A few dressed operators in place of all of T1 and T2: five empty orbitals and two lone pairs of Be₃ as a flat ring with equal angles and spacing 3.20 Å

Be₃, as a flat ring with equal angles and spacing 3.20 Å. It lies in the xz plane. We keep 4 electrons in 7 localized RHF/6-31G orbitals, and freeze the other 8. Filled in the mean field: 1 = s(Be1), 2 = s(Be2). Empty: 3 = py(Be1), 4 = py(Be2), 5 = px(Be1), 6 = p(Be3), 7 = pz(Be1).

H = Σ h_pq E_pq + ½ Σ (pq|rs)(E_pq E_rs − δ_qr E_ps), where E_pq = a_p†a_q + b_p†b_q, and a and b annihilate up and down electrons. Our bounds are for this finite model, defined by these rounded integrals, with h_pq = h_qp, (pq|rs) = (qp|rs) = (rs|pq) and all others zero. Repulsion integrals under 3 were replaced by their mean field. All energies are in millihartree.
h11 = −981, h22 = −981, h33 = −823, h44 = −823, h55 = −814, h66 = −522, h77 = −820, h12 = −46, h15 = 31, h16 = 22, h17 = −66, h25 = 6, h26 = −22, h27 = −9, h34 = −23, h56 = −33, h57 = 12, h67 = −25
(11|11) = 345, (11|22) = 167, (11|33) = 343, (11|44) = 158, (11|55) = 343, (11|66) = 164, (11|77) = 349, (22|22) = 345, (22|33) = 158, (22|44) = 343, (22|55) = 164, (22|66) = 164, (22|77) = 171, (33|33) = 368, (33|44) = 152, (33|55) = 329, (33|66) = 156, (33|77) = 335, (44|44) = 368, (44|55) = 156, (44|66) = 156, (44|77) = 161, (55|55) = 369, (55|66) = 163, (55|77) = 334, (66|66) = 369, (66|77) = 166, (77|77) = 380
(12|12) = 5, (13|13) = 73, (15|15) = 72, (16|16) = 6, (17|17) = 73, (24|24) = 73, (25|25) = 6, (26|26) = 6, (27|27) = 7, (35|35) = 20, (37|37) = 20, (56|56) = 3, (57|57) = 19, (67|67) = 3
(11|12) = 5, (11|16) = −22, (11|17) = 9, (11|25) = −19, (11|27) = 21, (11|56) = −4, (22|12) = 5, (22|15) = −16, (22|17) = 28, (22|25) = 22, (22|26) = 22, (22|27) = −22, (22|56) = 6, (22|57) = −9, (22|67) = −3, (33|12) = 4, (33|16) = −24, (33|17) = 9, (33|25) = −18, (33|27) = 20, (33|56) = −4, (44|12) = 4, (44|15) = −15, (44|17) = 26, (44|25) = 24, (44|26) = 24, (44|27) = −24, (44|56) = 6, (44|57) = −8, (44|67) = −4, (55|12) = 4, (55|16) = −22, (55|17) = 5, (55|25) = −21, (55|27) = 19, (55|56) = −5, (66|15) = 18, (66|16) = 21, (66|17) = 25, (66|26) = −21, (66|56) = −5, (66|57) = 8, (77|12) = 6, (77|16) = −23, (77|17) = 9, (77|25) = −17, (77|27) = 23, (77|56) = −4, (77|67) = −3
(12|15) = −9, (12|17) = 10, (13|24) = 9, (13|36) = −10, (13|37) = 4, (15|26) = −3, (15|56) = −8, (16|17) = 3, (16|27) = −3, (17|67) = −8, (24|37) = 4, (24|45) = 10, (24|46) = 10, (24|47) = −10, (25|26) = 3, (25|27) = −5, (26|27) = −3

Can we bound the energy E of the lowest singlet to within 0.3 with a few well-chosen sums of cubic operators? The variational 2-RDM (two-electron reduced density matrix) lower bound, or bootstrap, is a semidefinite program. Its unknowns are the one- and two-body moments (expectation values), and it minimizes ⟨H⟩ under conditions that the true state meets. The moments that it finds, the minimizer, need not be those of any state. They can be taken real, and averaged over spin rotations and the changes of orbitals' signs that leave H unchanged. We start with the sum rules ⟨N⟩ = 4, ⟨E_pq N⟩ = 4⟨E_pq⟩ and ⟨S²⟩ = 0, and with ⟨O†O⟩ ≥ 0 for every O that removes two electrons (the P condition), adds two (Q) or moves one (G). The three-index conditions T1 and T2 are large, so we impose them only on a few chosen operators, such as eigenvectors of their matrices at the current minimizer. Each can give a separate inequality, or a row of a small matrix, which covers their combinations too. At each step we try further conditions, shortlist them by their results, and from that list keep the cheapest that meets the target, or else the cheapest that gains at least two thirds as much as the best.

For orbital 1, say, α1 = a1†a1, β1 = b1†b1, α1′ = 1 − α1, n1 = E11, m1 = 2 − n1, S1 is its spin, and z1 and d1 project on zero and double occupation. A configuration lists the number of electrons in each orbital. The upper bound comes from a truncated configuration-interaction (CI) trial state, here multireference CISD (up to two electrons moved from 2200000 or 2002000), at −2632.126. Its main configurations, with their weights rounded down, are 2200000 86.4%, 2002000 4.4%, 0220000 3.1%, 0200200 2.6%, 0200002 2.3%, 0022000 0.16%. We build several such states with the help of full CI, which is affordable here, and pick one with a small error. Full CI also guides the search, by showing how much is left to gain. Numbers are computed in floating point unless they are called proved. Proved bounds are rounded outwards. Unproved energies and gains can be off by 1 in their last digit, as we round them so that they add up. Working uses the printed numbers, an expectation value given without working uses the unrounded moments, and a 0 may be a small number rounded.

Step 1. P, Q and G give −2633.362, which leaves a gap of 1.236. We show a few of the moments, rounded, in units of 10⁻⁴. We mostly pick ones that differ a lot from the trial state's, or that a test below depends on.
moment | meaning | trial state | minimizer
m1m2 | holes in s(Be1) times holes in s(Be2) | 190 | 926
m1n4 | holes in s(Be1) times electrons in py(Be2) | 193 | 856
m2n7 | holes in s(Be2) times electrons in pz(Be1) | 59 | 533
n4n7 | electrons in py(Be2) times electrons in pz(Be1) | 51 | 490
E52 | an electron from s(Be2) to px(Be1) | 225 | 156
E72 | an electron from s(Be2) to pz(Be1) | −197 | −116
E75m2 | an electron from px(Be1) to pz(Be1), times holes in s(Be2) | −4 | −384
Against the trial state, the minimizer changes the terms of H that move no electrons by +2.41. Among the others, it saves most on moving an electron from s(Be2) to pz(Be1) (−0.92), then an electron from s(Be2) to px(Be1) (−0.70), then two electrons from s(Be1) and s(Be2) to py(Be1) and py(Be2) (−0.46).
With K = n3 + n4 + n5 + n6 + n7 electrons excited, ⟨K(K − 1)⟩/⟨K⟩ would be 1 for double excitations alone. It is 1.12 in the trial state and 1.61 in the minimizer, whose excitations come in larger bunches.

Erdahl's T1 condition is ⟨O†O + OO†⟩ ≥ 0 for any sum O of products of three annihilators. The three-body terms cancel. T2 is like T1, but for products of a creator followed by two annihilators.
We count one eigenvector for each spin multiplet, and mark the quartets with a star. T1's lowest eigenvalues are −132, −62, −35, −14, −5.7, −0.2. T2's lowest eigenvalues are −243, −186, −169, −152, −136, −126*, −124, −98, −96. The lowest eigenvector of T2 begins 0.51 b4†b4b2 + 0.50 a4†a4b2 + 0.35 a2†b2a2 + 0.29 a2†b4a4 + 0.17 b5†b7b2 + 0.17 a5†a7b2. These terms carry 77% of its weight, and on their own give ⟨O†O + OO†⟩ = 727, so the small terms are what makes it negative.

To find the numbered tests, we scan thousands of simple three-index inequalities at the minimizer, and pick a few that it breaks, favouring short ones with a large estimated gain.

(1) This tests the amplitude for moving an electron from s(Be2) to pz(Be1) with the T1 operators u = a2b2a4, v = a2a4b7 and w = a2a4b5, writing (u,v) for ⟨u†v + vu†⟩.
(u,u) = ⟨α2β2α4 + α2′β2′α4′⟩ = ⟨½ n4 + z2 − ½ m2n4⟩ = ½(1034) + 519 − ½(2039) = 16.5
(v,v) = ⟨α2α4β7 + α2′α4′β7′⟩ = ⟨½ m2 − ¼ m2n4 − ¼ m2n7 + ¼ n4n7 + ⅓ S2·S4 − ⅓ S2·S7 − ⅓ S4·S7⟩ = ½(1075) − ¼(2039) − ¼(533) + ¼(490) + ⅓(−4) − ⅓(−1) − ⅓(−1) ≈ 16.3
(w,w) = ⟨α2α4β5 + α2′α4′β5′⟩ = ⟨½ m2 − ¼ m2n4 − ¼ m2n5 + ¼ n4n5 + ⅓ S2·S4 − ⅓ S2·S5 − ⅓ S4·S5⟩ = ½(1075) − ¼(2039) − ¼(356) + ¼(303) + ⅓(−4) − ⅓(−2) − ⅓(0) ≈ 13.8
(u,v) = ⟨b7†b2α2′ − b7†b2α4⟩ = ⟨½ E72m2 − ⅓ E72n4 − ⅙ E42E74⟩ = ½(−32) − ⅓(58) − ⅙(8) ≈ −37
(u,w) = ⟨b5†b2α2′ − b5†b2α4⟩ = ⟨½ E52m2 − ⅓ E52n4 − ⅙ E42E54⟩ = ½(24) − ⅓(−44) − ⅙(−9) ≈ 28.2
(v,w) = ⟨−b7†b5α2′ + b7†b5α4⟩ = ⟨−⅓ E75m2 + ⅓ E75n4 + ⅙ E72E25 + ⅙ E45E74⟩ = −⅓(−384) + ⅓(−369) + ⅙(−192) + ⅙(184) ≈ 3.7
For O = 2u + 2v − w, (O,O) = 4(16.5) + 4(16.3) + 13.8 + 8(−37) − 4(28.2) − 4(3.7) ≈ −279, which is impossible. The trial state gives 78.

T2′ extends T2 by letting each of its two squares add its own single annihilators, on any of the same orbitals, to O. Three sets in braces give the orbitals for each of O's three factors. Eigenvectors halfway to the trial state are taken at the mean of its moments and the minimizer's. Hastings's perturbative operators are [T, a_p] for empty p and [T†, a_p] for filled p, where T = ½ Σ (pi|qj) E_pi E_qj/(ε_i + ε_j − ε_p − ε_q), over filled i, j and empty p, q, has the double excitations of first-order perturbation theory, and ε is the diagonal of the Fock matrix.
A condition's cost is its number of Lagrange multipliers: one for an equation or inequality, and r(r + 1)/2 for each spin block with r rows, which makes 3724 for P, Q and G. Its gain is the rise in the bound when we add it and solve again.
To search for good orbitals for a type of condition, we estimate the gains of many choices, solve with up to three of the most promising, and list the best. Other candidates may just take the orbitals of a numbered test. In all we solve with 12 conditions, and list 11.
condition | cost | gain
lowest T2 eigenvector | 1 | 0.130
6 lowest T1 eigenvectors as separate inequalities | 6 | 0.397
(1) with any coefficients | 6 | 0.162
7 lowest T2 eigenvectors as separate inequalities | 7 | 0.130
4 lowest T1 eigenvectors halfway to the trial state as one matrix | 10 | 0.433
6 lowest T1 eigenvectors as one matrix | 21 | 0.404
7 lowest T2 eigenvectors as one matrix | 22 | 0.140
T2 on {2,5,7}†{2}{4} | 27 | 0.098
14 lowest T2 eigenvectors as one matrix | 72 | 0.310
T2′ on the commutators [H, a_p] | 231 | 0.000
T2′ on the perturbative operators | 231 | 0.064
We keep the 6 lowest T1 eigenvectors as separate inequalities, and the gap falls to 0.839.

Step 2.
moment | meaning | trial state | minimizer
d3 | py(Be1) doubly occupied | 335 | 343
m1m2 | holes in s(Be1) times holes in s(Be2) | 190 | 601
m2n7 | holes in s(Be2) times electrons in pz(Be1) | 59 | 385
E41E32 | electrons from s(Be1) to py(Be2) and from s(Be2) to py(Be1) | 374 | 1019
E42E13 | electrons from s(Be2) to py(Be2) and from py(Be1) to s(Be1) | 142 | 235
⟨K(K − 1)⟩/⟨K⟩ is 1.39, against 1.12 in the trial state.

T1's lowest eigenvalues are −19, −17, −11, −1.9, −1.5. T2's lowest eigenvalues are −79, −59, −50, −48, −44, −41, −40, −39*, −38. The lowest eigenvector of T2 begins 0.50 b4†b4b2 + 0.46 a4†a4b2 + 0.27 a2†b4a4 + 0.26 a2†b2a2 + 0.22 a7†a7b1. These terms carry 65% of its weight, and on their own give ⟨O†O + OO†⟩ = 420.

(2) This tests the amplitude for moving two electrons from s(Be2) and py(Be1) to s(Be1) and py(Be2) with the T2 operators u = b3†a3a4, v = b4†a3a4 and w = b1†a2a3.
(u,u) = ⟨α3β3′α4 + α3′β3α4′⟩ = ⟨½ n3 − d3 + ⅔ S3·S4⟩ = ½(705) − 343 + ⅔(−5) ≈ 6.2
(v,v) = ⟨α3α4β4′ + α3′α4′β4⟩ = ⟨½ n4 − d4 + ⅔ S3·S4⟩ = ½(1033) − 500 + ⅔(−5) ≈ 13.2
(w,w) = ⟨β1′α2α3 + β1α2′α3′⟩ = ⟨½ m2 − ¼ m1m2 + ¼ m1n3 − ¼ m2n3 + ⅓ S1·S2 + ⅓ S1·S3 + ⅓ S2·S3⟩ = ½(1066) − ¼(601) + ¼(1392) − ¼(109) + ⅓(−8) + ⅓(−2) + ⅓(−13) ≈ 696
(u,v) = ⟨b4†b3 − b4†b3α3 − b4†b3α4⟩ = ⟨½ E43 − ½ E43n4 − ½ n3E43⟩ = ½(114) − ½(56) − ½(48) = 5
(u,w) = ⟨a4†b1†b3a2⟩ = ⟨⅙ E12E43 + ⅓ E42E13⟩ = ⅙(182) + ⅓(235) ≈ 109
(v,w) = ⟨a2†b4†b1a4⟩ = ⟨⅙ E21n4 + ⅓ E41E24⟩ = ⅙(136) + ⅓(−86) = −6
For O = 15u − 3v − 2w, (O,O) = 225(6.2) + 9(13.2) + 4(696) − 90(5) − 60(109) + 12(−6) ≈ −2764, which is impossible. The trial state gives 863. Mixing in 2764/3627 ≈ 76% of the trial state would repair it, so alone it can close at most that much of the gap.

We solve with 12 conditions, and list 10.
condition | cost | gain
lowest T2 eigenvector | 1 | 0.023
(2) alone | 1 | 0.041
2 lowest T1 eigenvectors halfway to the trial state as one matrix | 3 | 0.082
5 lowest T1 eigenvectors as separate inequalities | 5 | 0.064
7 lowest T2 eigenvectors as separate inequalities | 7 | 0.066
14 lowest T2 eigenvectors as separate inequalities | 14 | 0.068
5 lowest T1 eigenvectors as one matrix | 15 | 0.076
7 lowest T2 eigenvectors as one matrix | 28 | 0.076
5 lowest T1 eigenvectors in one matrix with those kept | 66 | 0.093
T2 on {1,3,4}†{3}{2,4} | 99 | 0.052
We keep the 2 lowest T1 eigenvectors halfway to the trial state as one matrix, and the gap falls to 0.757.

Step 3.
moment | meaning | trial state | minimizer
d3 | py(Be1) doubly occupied | 335 | 342
m1m2 | holes in s(Be1) times holes in s(Be2) | 190 | 521
m2n7 | holes in s(Be2) times electrons in pz(Be1) | 59 | 317
E41E32 | electrons from s(Be1) to py(Be2) and from s(Be2) to py(Be1) | 374 | 1010
E42E13 | electrons from s(Be2) to py(Be2) and from py(Be1) to s(Be1) | 142 | 238
⟨K(K − 1)⟩/⟨K⟩ is 1.34, against 1.12 in the trial state.

T1's lowest eigenvalues are −7.8, −7.5, −2.1, −1.9, −1.1. T2's lowest eigenvalues are −60, −45, −39, −35, −30, −29*, −29, −27, −27. The lowest eigenvector of T2 begins 0.46 b4†b4b2 + 0.45 a4†a4b2 + 0.27 a1†b1a1 + 0.25 a2†b4a4 + 0.24 a2†b2a2. These terms carry 61% of its weight, and on their own give ⟨O†O + OO†⟩ = 1006.

(3) This tests the amplitude for moving two electrons from s(Be2) and py(Be1) to s(Be1) and py(Be2) with the T2 operators u = b3†a3a4 and v = b1†a2a3.
(u,u) = ⟨α3β3′α4 + α3′β3α4′⟩ = ⟨½ n3 − d3 + ⅔ S3·S4⟩ = ½(703) − 342 + ⅔(−6) = 5.5
(v,v) = ⟨β1′α2α3 + β1α2′α3′⟩ = ⟨½ m2 − ¼ m1m2 + ¼ m1n3 − ¼ m2n3 + ⅓ S1·S2 + ⅓ S1·S3 + ⅓ S2·S3⟩ = ½(1066) − ¼(521) + ¼(1387) − ¼(100) + ⅓(−9) + ⅓(−2) + ⅓(−12) ≈ 717
(u,v) = ⟨a4†b1†b3a2⟩ = ⟨⅙ E12E43 + ⅓ E42E13⟩ = ⅙(176) + ⅓(238) ≈ 109
For O = 8u − v, (O,O) = 64(5.5) + 717 − 16(109) = −675, which is impossible. The trial state gives 185. So alone it can close at most 675/860 ≈ 78% of the gap.

We solve with 12 conditions, and list 11.
condition | cost | gain
lowest T2 eigenvector | 1 | 0.031
(3) alone | 1 | 0.030
2 lowest T1 eigenvectors halfway to the trial state as one matrix | 3 | 0.026
5 lowest T1 eigenvectors as separate inequalities | 5 | 0.027
7 lowest T2 eigenvectors as separate inequalities | 7 | 0.061
14 lowest T2 eigenvectors as separate inequalities | 14 | 0.072
5 lowest T1 eigenvectors as one matrix | 15 | 0.036
7 lowest T2 eigenvectors as one matrix | 22 | 0.076
T2 on {3}†{1,2}{3,4} | 46 | 0.018
5 lowest T1 eigenvectors in one matrix with those kept | 91 | 0.068
T2′ on the perturbative operators | 231 | 0.045
We keep the 7 lowest T2 eigenvectors as separate inequalities, and the gap falls to 0.696.

Step 4.
moment | meaning | trial state | minimizer
m1m2 | holes in s(Be1) times holes in s(Be2) | 190 | 353
m1n4 | holes in s(Be1) times electrons in py(Be2) | 193 | 300
m2n4 | holes in s(Be2) times electrons in py(Be2) | 1980 | 2021
E71² | a pair from s(Be1) to pz(Be1) | −3024 | −3045
E41E32 | electrons from s(Be1) to py(Be2) and from s(Be2) to py(Be1) | 374 | 602
Against the trial state, the minimizer changes the terms of H that move no electrons by +0.96. Among the others, it saves most on moving two electrons from s(Be1) and s(Be2) to py(Be1) and py(Be2) (−0.39), then a pair from s(Be1) to pz(Be1) (−0.15), then an electron from s(Be2) to px(Be1) (−0.14).

T1's lowest eigenvalues are −7.8, −5.2, −1.9, −0.7. T2's lowest eigenvalues are −30, −25, −23, −22, −18, −18, −17, −17*, −17. The lowest eigenvector of T2 begins 0.52 a1†b1a1 + 0.32 b2†b2b1 − 0.27 a1†a2b1 + 0.24 b4†b4b1 + 0.21 a4†a4b2. These terms carry 55% of its weight, and on their own give ⟨O†O + OO†⟩ = 481.

(4) This tests the amplitude for moving two electrons from s(Be1) to s(Be2) and pz(Be1) with the T2 operators u = b1†a2a4, v = b2†a2a3 and w = b7†a1a4.
(u,u) = ⟨β1′α2α4 + β1α2′α4′⟩ = ⟨½ m2 − ¼ m1m2 + ¼ m1n4 − ¼ m2n4 + ⅓ S1·S2 + ⅓ S1·S4 + ⅓ S2·S4⟩ = ½(1052) − ¼(353) + ¼(300) − ¼(2021) + ⅓(−9) + ⅓(−15) + ⅓(−1) ≈ −0.8, which is already impossible
(v,v) = ⟨α2β2′α3 + α2′β2α3′⟩ = ⟨½ m2 − z2 + ⅔ S2·S3⟩ = ½(1052) − 507 + ⅔(−10) ≈ 12.3
(w,w) = ⟨α1α4β7′ + α1′α4′β7⟩ = ⟨½ n4 − ¼ m1n4 + ¼ m1n7 − ¼ n4n7 + ⅓ S1·S4 + ⅓ S1·S7 + ⅓ S4·S7⟩ = ½(1021) − ¼(300) + ¼(1049) − ¼(104) + ⅓(−15) + ⅓(0) + ⅓(−2) ≈ 666
(u,v) = ⟨−a4†b2†b1a3⟩ = ⟨−⅓ E21E43 − ⅙ E41E23⟩ = −⅓(16) − ⅙(−6) ≈ −4.3
(u,w) = ⟨−a2†b7†b1a1⟩ = ⟨−½ E21E71⟩ = −½(−74) = 37
(v,w) = 0
For O = 16u + 5v − w, (O,O) = 256(−0.8) + 25(12.3) + 666 + 160(−4.3) − 32(37) − 10(0) ≈ −1103, which is impossible. The trial state gives 1641.

We solve with 12 conditions, and list 10.
condition | cost | gain
lowest T2 eigenvector | 1 | 0.072
2 lowest T1 eigenvectors halfway to the trial state as one matrix | 3 | 0.030
4 lowest T1 eigenvectors as separate inequalities | 4 | 0.029
(4) with any coefficients | 6 | 0.004
7 lowest T2 eigenvectors as separate inequalities | 7 | 0.093
4 lowest T1 eigenvectors as one matrix | 10 | 0.034
7 lowest T2 eigenvectors as one matrix | 28 | 0.096
4 lowest T1 eigenvectors in one matrix with those kept | 78 | 0.065
7 lowest T2 eigenvectors in one matrix with those kept | 92 | 0.104
T2 on {3}†{3,4}{1,2,7} | 99 | 0.006
We keep the lowest T2 eigenvector, and the gap falls to 0.624.

Step 5.
moment | meaning | trial state | minimizer
m1m2 | holes in s(Be1) times holes in s(Be2) | 190 | 263
m2n7 | holes in s(Be2) times electrons in pz(Be1) | 59 | 109
E71² | a pair from s(Be1) to pz(Be1) | −3024 | −3049
E21m1 | an electron from s(Be1) to s(Be2), times holes in s(Be1) | 103 | 78
E31E42 | electrons from s(Be1) to py(Be1) and from s(Be2) to py(Be2) | −368 | −542

T1's lowest eigenvalues are −15, −9.9, −5.1, −1.9, −0.8. T2's lowest eigenvalues are −26, −24, −23*, −23, −21, −21, −19, −16, −16. The lowest eigenvector of T2 begins 0.38 a1†a2b1 + 0.36 a1†b1a1 + 0.25 a2†a2b1 + 0.23 b1†b2b1 + 0.20 b4†b4b1. These terms carry 43% of its weight, and on their own give ⟨O†O + OO†⟩ = 655.

(5) This tests the amplitude for moving an electron from s(Be1) to s(Be2) with the T2 operators u = b1†a2a4, v = b1†a1a4 and w = b2†a2a4.
(u,u) = ⟨β1′α2α4 + β1α2′α4′⟩ = ⟨½ m2 − ¼ m1m2 + ¼ m1n4 − ¼ m2n4 + ⅓ S1·S2 + ⅓ S1·S4 + ⅓ S2·S4⟩ = 2
(v,v) = ⟨α1β1′α4 + α1′β1α4′⟩ = ⟨½ m1 − z1 + ⅔ S1·S4⟩ = 9
(w,w) = ⟨α2β2′α4 + α2′β2α4′⟩ = ⟨½ m2 − z2 + ⅔ S2·S4⟩ = 13
(u,v) = ⟨−a2†a1 + a2†a1β1′ + a2†a1α4⟩ = ⟨−½ E21 + ½ E21m1 + ⅙ E21n4 − ⅙ E41E24⟩ = −15
(u,w) = ⟨b2†b1α2′ − b2†b1α4⟩ = ⟨½ m2E21 − ⅓ E21n4 − ⅙ E41E24⟩ = 14
(v,w) = ⟨−a1†b2†b1a2⟩ = ⟨⅔ S1·S2⟩ = −5
For O = 2u + v − w, (O,O) = 4(2) + 9 + 13 + 4(−15) − 4(14) − 2(−5) = −76, which is impossible. The trial state gives 47. So alone it can close at most 76/123 ≈ 62% of the gap.

We solve with 10 conditions, and list 9.
condition | cost | gain
(5) alone | 1 | 0.014
5 lowest T1 eigenvectors as separate inequalities | 5 | 0.034
7 lowest T2 eigenvectors as separate inequalities | 7 | 0.060
5 lowest T1 eigenvectors as one matrix | 15 | 0.038
7 lowest T2 eigenvectors as one matrix | 22 | 0.071
14 lowest T2 eigenvectors as one matrix | 81 | 0.083
5 lowest T1 eigenvectors in one matrix with those kept | 91 | 0.078
7 lowest T2 eigenvectors in one matrix with those kept | 94 | 0.090
T1 on {2,4}{3,4}{1,2,3} | 130 | 0.014
We keep the 7 lowest T2 eigenvectors as separate inequalities, and the gap falls to 0.564.

Step 6. The unit is now 10⁻⁵.
moment | meaning | trial state | minimizer
d3 | py(Be1) doubly occupied | 3348 | 3385
m2n3 | holes in s(Be2) times electrons in py(Be1) | 793 | 360
n3n4 | electrons in py(Be1) times electrons in py(Be2) | 732 | 185
E71² | a pair from s(Be1) to pz(Be1) | −30242 | −30479
E42E13 | electrons from s(Be2) to py(Be2) and from py(Be1) to s(Be1) | 1422 | 1800

T1's lowest eigenvalues are −67, −26, −19, −1.9. T2's lowest eigenvalues are −149, −142, −119, −117, −116, −110, −108*, −105, −104*. The lowest eigenvector of T2 begins 0.29 b7†b4b3 − 0.29 a3†a3b1 − 0.27 b5†b4b3 − 0.24 a3†a5b4 + 0.22 b4†b4b2. These terms carry 35% of its weight, and on their own give ⟨O†O + OO†⟩ = 710.

(6) This tests the amplitude for moving two electrons from s(Be2) and py(Be1) to s(Be1) and py(Be2) with the T2 operators u = b3†a3a4, v = b1†a1a3 and w = b1†a2a3.
(u,u) = ⟨α3β3′α4 + α3′β3α4′⟩ = ⟨½ n3 − d3 + ⅔ S3·S4⟩ = 45
(v,v) = ⟨α1β1′α3 + α1′β1α3′⟩ = ⟨½ m1 − z1 + ⅔ S1·S3⟩ = 112
(w,w) = ⟨β1′α2α3 + β1α2′α3′⟩ = ⟨½ m2 − ¼ m1m2 + ¼ m1n3 − ¼ m2n3 + ⅓ S1·S2 + ⅓ S1·S3 + ⅓ S2·S3⟩ = 8001
(u,v) = ⟨a4†b1†b3a1⟩ = ⟨−⅙ E43m1 + ⅓ E41E13⟩ = 0
(u,w) = ⟨a4†b1†b3a2⟩ = ⟨⅙ E12E43 + ⅓ E42E13⟩ = 704
(v,w) = ⟨−a2†a1 + a2†a1β1′ + a2†a1α3⟩ = ⟨−½ E21 + ½ E21m1 + ⅙ E21n3 − ⅙ E31E23⟩ = −149
For O = 12u − v − w, (O,O) = 144(45) + 112 + 8001 − 24(0) − 24(704) + 2(−149) = −2601, which is impossible. The trial state gives 398.

condition | cost | gain
lowest T2 eigenvector | 1 | 0.022
(6) alone | 1 | 0.005
2 lowest T1 eigenvectors halfway to the trial state as one matrix | 3 | 0.042
4 lowest T1 eigenvectors as separate inequalities | 4 | 0.042
7 lowest T2 eigenvectors as separate inequalities | 7 | 0.032
4 lowest T1 eigenvectors as one matrix | 10 | 0.045
7 lowest T2 eigenvectors as one matrix | 22 | 0.042
4 lowest T1 eigenvectors in one matrix with those kept | 78 | 0.070
7 lowest T2 eigenvectors in one matrix with those kept | 196 | 0.067
We keep the 4 lowest T1 eigenvectors in one matrix with those kept, and the gap falls to 0.494.

We stop here, at our limit of six steps.

These six additions cost 102, and fall short of the target. Leaving out each addition in turn would lose 0.000, 0.000, 0.029, 0.121, 0.080 and 0.070. For comparison, P, Q and G would leave 0.660 with all of T1 at a cost of 6958, or 0.131 with all of T2′ at a cost of 74781.

For the conditions that we kept, the Lagrange multipliers write H as a constant plus terms with nonnegative expectation values (a sum-of-squares certificate, too long to print). Rounding them and the trial state, checking in exact arithmetic and rounding the result outwards proves −2632.621 ≤ E ≤ −2632.125.
Evaluating the certificate in the trial state shows where the remaining gap is, rounded so as to add up: 0.109 in P, 0.002 in Q, 0.181 in G, 0.039 in step 3's addition, 0.044 in step 4's addition, 0.041 in step 5's addition and 0.078 in step 6's addition. The other conditions have under 0.001 each. Full CI gives −2632.242, so 0.116 of the gap is the trial state's own error.